Casimir inequalities for the spin-(2, 1) Heisenberg cross-coupled ladder

Each cell n ∈ ℤ has spins aₙ and bₙ of lengths 2 and 1 (ħ = 1), and

H = Σₙ [aₙ·aₙ₊₁ + bₙ·bₙ₊₁ + aₙ·bₙ + aₙ·bₙ₊₁ + bₙ·aₙ₊₁].

Bound the ground-state energy per cell, e, in exact rationals by adding angular momenta.

Bounds are rounded outwards (lower ones down, upper ones up), but a fraction's decimal after ≈ is rounded to the nearest. The gap and percentages come from the printed bounds, and the one after “at most” is rounded up.

Averaged over n, let x = ⟨aₙ·aₙ₊₁⟩, y = ⟨bₙ·bₙ₊₁⟩, z = ⟨aₙ·bₙ⟩ and u = ⟨aₙ·bₙ₊₁ + bₙ·aₙ₊₁⟩/2, so that e = x + y + z + 2u. A block here is two groups of spins, with one coupling inside each and one between them. The pairs in a group of total length A add up to [A(A + 1) − Σs(s + 1)]/2, and groups of lengths A ≥ B have a scalar product in [−B(A + 1), AB]. A block's lowest level, averaged over its images under the lattice's symmetries, is a linear inequality on the means, and a linear program combines these.

Single bonds give x ≥ −6, y ≥ −2, z ≥ −3 and u ≥ −3, so e ≥ −6 − 2 − 3 − 6 = −17.

Blocks of three spins:
- a₂·(a₁ + a₃) ≥ −2×(4 + 1), so x ≥ −5 (the last optimum had −6).
- With b₁ + a₂ of length 1, 2 or 3, 2 a₁·(b₁ + a₂) + 3 b₁·a₂ is at least −6 − 9 = −15, −12 − 3 = −15 or −16 + 6 = −10, so 2x + 2z + 3u ≥ −15 (was −27).
- With a₂ + b₂ of length 1, 2 or 3, 3 b₁·(a₂ + b₂) + a₂·b₂ is at least −6 − 3 = −9, −9 − 1 = −10 or −12 + 2 = −10, so 3y + z + 3u ≥ −10 (was −18).
Then e = (1/3)x + (1/3)(2x + 2z + 3u) + (1/3)(3y + z + 3u) ≥ −5/3 − 5 − 10/3 = −10. An optimal point is x = −5, y = −3/2, z = 1/2, u = −2.

Blocks of four spins:
- With a₁ + a₂ + b₂ of length 0, 1, 2, 3, 4 or 5, 2 b₁·(a₁ + a₂ + b₂) + a₁·a₂ + a₁·b₂ + a₂·b₂ is at least −7, −10, −10, −9, −7 or −4, so x + 2y + 3z + 3u ≥ −10 (was −25/2).
- With a₂ + b₂ of length 1, 2 or 3, 3 (a₁ + a₃)·(a₂ + b₂) + 5 a₂·b₂ is at least −15 − 15 = −30, −30 − 5 = −35 or −45 + 10 = −35, so 6x + 5z + 6u ≥ −35 (was −79/2).
- b₂·(a₁ + b₁ + a₃) ≥ −1×(5 + 1), so y + 2u ≥ −6.
- b₂·(b₁ + a₃ + b₃) ≥ −1×(4 + 1), so 2y + u ≥ −5.
Then e = (1/13)(x + 2y + 3z + 3u) + (2/13)(6x + 5z + 6u) + (11/39)(y + 2u) + (11/39)(2y + u) ≥ −10/13 − 70/13 − 22/13 − 55/39 = −361/39 ≈ −9.2564. An optimal point is x = −184/39, y = −4/3, z = 19/13, u = −7/3.

Blocks of five spins:
- With a₂ + b₂ of length 1, 2 or 3, (a₂ + b₂)·(a₁ + b₁ + a₃) + 2 a₂·b₂ is at least −6 − 6 = −12, −12 − 2 = −14 or −18 + 4 = −14, so 2x + y + 2z + 3u ≥ −14 (was −193/13).
- b₂·(a₁ + b₁ + a₃ + b₃) ≥ −1×(6 + 1), so y + u ≥ −7/2 (was −11/3).
Then e = (1/2)(2x + y + 2z + 3u) + (1/2)(y + u) ≥ −7 − 7/4 = −35/4 = −8.75. An optimal point is x = −35/9, y = −1, z = 41/36, u = −5/2.

Blocks of up to six spins:
- With a₂ + b₂ of length 1, 2 or 3, 3 (a₂ + b₂)·(a₁ + b₁ + a₃ + b₃) + 7 a₂·b₂ is at least −21 − 21 = −42, −42 − 7 = −49 or −63 + 14 = −49, so 6x + 6y + 7z + 12u ≥ −49 (was −1849/36).
- a₂·(a₁ + b₁ + a₃ + b₃) ≥ −2×(6 + 1), so x + u ≥ −7.
Then e = (1/7)(6x + 6y + 7z + 12u) + (1/7)(x + u) + (1/7)(y + u) ≥ −7 − 1 − 1/2 = −17/2 = −8.5. An optimal point is x = −9/2, y = −1, z = 2, u = −5/2.

All two-group blocks of up to six among seven consecutive spins (ordered a₁, b₁, a₂, …), with 10 unknowns, stay at −17/2.

From above, take products of blocks in which two groups at full length are coupled to their least total spin. The projection theorem gives the moments, and a bond between blocks has their product. Periods of 1, 2, 3 and 4 cells were searched.
- Single spins, repeated every two cells: point a₁, b₁ up and a₂, b₂ down. Then x = −4, y = −1, z = 2 and u = −2, so e ≤ −7.
- Pairs: nothing lower was found.
- Up to four spins, repeated every four cells: couple a₁ + b₁ + a₃ (spin 5) with b₂ to total spin 4, pointing up, so that, for example, ⟨b₁·b₂⟩ = −6/5, ⟨a₁·b₂⟩ = −12/5, ⟨bᶻ₁⟩ = 24/25, ⟨aᶻ₁⟩ = 48/25 and ⟨bᶻ₂⟩ = −4/5; couple a₂ + a₄ + b₄ (spin 5) with b₃ to total spin 4, pointing down, so that, for example, ⟨a₂·b₃⟩ = −12/5, ⟨b₃·b₄⟩ = −6/5, ⟨aᶻ₂⟩ = −48/25, ⟨bᶻ₄⟩ = −24/25 and ⟨bᶻ₃⟩ = 4/5. Then x = −2304/625, y = (−2×6/5 − 16/25 − 576/625)/4 = −619/625, z = (2×2 + 2×192/125)/4 = 221/125 and u = (−4×1152/625 − 4×12/5)/8 = −1326/625, so e ≤ −894/125 = −7.152.

Numerically, locally translation-invariant density matrices on 6 spins certify e ≥ −8.50001 (0.9 s for the best cluster tried), and a matrix-product state of bond dimension 32 certifies e ≤ −8.121 (2 s). The gap between the rational bounds −17/2 and −894/125 is 1.35, about 17% of |e| ≈ 8.121. By the numerical bounds, the rational lower bound's own error is at most 29% of that gap.

The matrix-product state has x = −4.498, y = −1.125, z = 2.000 and u = −2.249 (uncertified). Its excess over −17/2, which includes its own error, is the sum of each inequality's slack times its multiplier:

inequality | slack | multiplier | product
6x + 6y + 7z + 12u ≥ −49 | 2.274 | 1/7 | 0.325
x + u ≥ −7 | 0.253 | 1/7 | 0.036
y + u ≥ −7/2 | 0.126 | 1/7 | 0.018

These products, from the rounded means, add up to 0.379.

With coupling J on the u bonds, e = x + y + z + 2Ju. Other blocks then matter too:
- a₂·(a₁ + b₂ + a₃) ≥ −2×(5 + 1), so 2x + z ≥ −12.
- b₂·(b₁ + a₂ + b₃) ≥ −1×(4 + 1), so 2y + z ≥ −5.
- b₂·(b₁ + b₃) ≥ −1×(2 + 1), so y ≥ −3/2.
- b₂·(a₁ + a₃) ≥ −1×(4 + 1), so u ≥ −5/2.

J | optimal x, y, z, u | e ≥
0 to 1/2 | −5, −3/2, −2, 4/3 | −17/2 + (8/3)J
1/2 to 6/7 | −5, −3/2, 2/5, −16/15 | −61/10 − (32/15)J
6/7 to 1 | −5, −3/2, 2, −2 | −9/2 − 4J
1 to 4 | −9/2, −1, 2, −5/2 | −7/2 − 5J